Frustrating spins 1 on a triangulated polyhedron with 8 vertices

All 8 sites have spin s = 1. H = Σ J Sᵢ·Sⱼ over 18 bonds:
J = 3 on 1–2, 2–3, 2–4, 2–7, 2–8, 3–5, 4–5, 5–6, 5–7, 5–8
J = −1 on 3–4, 3–8, 4–7
J = x on 1–7, 1–8, 6–7, 6–8, 7–8
As x rises from 0, bound the first point x* at which the ground state's total spin changes.

Bounds are rounded outwards (lower ones down, upper ones up), and the intercepts and slopes of the states' lines are rounded up. Percentages come from the printed bounds.

Write H = A + xB. For x ≤ 0, Lieb–Mattis applies to the sublattices {1,3,4,6,7,8} and {2,5}, of spins 6×1 = 6 and 2×1 = 2, so S = 4. Let E be the lowest energy with S = 4, and F that of the other 8 sectors. Certified diagonalization (<0.1 s) gives, at x = 0:
S | multiplets | energy ≥ | slope ⟨B⟩ ≤
0 | 91 | −27.001 | −3.999
1 | 232 | −30.578 | −1.589
2 | 280 | −33.758 | 0.860
3 | 238 | −36.407 | 2.879
4 | 154 | −38.836 | 4.889
5 | 76 | −26.324 | 4.871
6 | 28 | −11.239 | 4.874
7 | 7 | 6.514 | 4.915
The one sector left out has energy ≥ 26.999.

Split B into solvable pieces, with S(…) summing spins:
  0.5 S(1,6)·S(7,8) ≥ −0.5×2×(2 + 1) = −3
  0.25 S(1,7,8)² ≥ 0; likewise S(6,7,8)²
Pairs in several pieces get their full J: 2×0.5 = 1 on 1–7, 7–8 (and pairs equivalent by symmetry). Subtract the squares' s(s+1) terms, 1.5×2 = 3. So B ≥ −3 − 3 = −6. By Weyl, F ≥ −36.407 − 6x while E's state at x = 0 gives E ≤ −38.835 + 4.889x, so x* ≥ 2.428/10.889 ≥ 0.222.

E and F are concave, so they lie above their chords and below their states' lines ⟨A⟩ + x⟨B⟩. The spin holds while one of E's lines is under F's chords, and has changed once one of F's lines is under E's chords. A coarse scan first finds the spin changed at x = 1.5, so start there.
x = 1.5: E ≥ −31.571 with line −38.728 + 4.773x, and F ≥ −33.846 (S = 2) with line −31.243 − 1.734x.
  −38.835 + 4.889x minus F's chord is −2.428 at 0 and 2.3445 at 1.5, so x* ≥ 1.5×2.428/4.7725 ≥ 0.76.
  −31.243 − 1.734x minus E's chord is 7.593 at 0 and −2.273 at 1.5, so x* ≤ 1.5×7.593/9.866 ≤ 1.16.
x = 1: E ≥ −33.973 with line −38.802 + 4.83x, and F ≥ −33.753 (S = 3) with line −34.839 + 1.088x.
  [0, 1] is safe: at worst, at 1, −33.972 < −33.753.
  −38.802 + 4.83x minus F's chord is −0.219 at 1 and 2.289 at 1.5, so x* ≥ 1 + 0.5×0.219/2.508 ≥ 1.043.
  −34.839 + 1.088x minus E's chord is 0.222 at 1 and −1.636 at 1.5, so x* ≤ 1 + 0.5×0.222/1.858 ≤ 1.060.
x = 1.07: E ≥ −33.6344 with line −38.7955 + 4.8236x, and F ≥ −33.677 (S = 3) with line −34.8105 + 1.0594x.
  −38.7955 + 4.8236x minus F's chord is −0.2189 at 1 and 0.042752 at 1.07, so x* ≥ 1 + 0.07×0.2189/0.261652 ≥ 1.0585.
  −34.8105 + 1.0594x minus E's chord is 0.2219 at 1 and −0.042542 at 1.07, so x* ≤ 1 + 0.07×0.2219/0.264442 ≤ 1.0588.

So 1.0585 ≤ x* ≤ 1.0588. The width is 0.028% of the lower end, and Weyl's bound reached 21% of that end. To first order in x, S = 3 would cross at (−36.407 + 38.836)/(4.889 − 2.879) ≈ 1.21. Classical spins start to cant near 1.04. Further diagonalization finds a ground state with S = 3 at x = 1.07; S = 2 at x = 1.5; S = 0 at x = 2, 3, 5 and 10.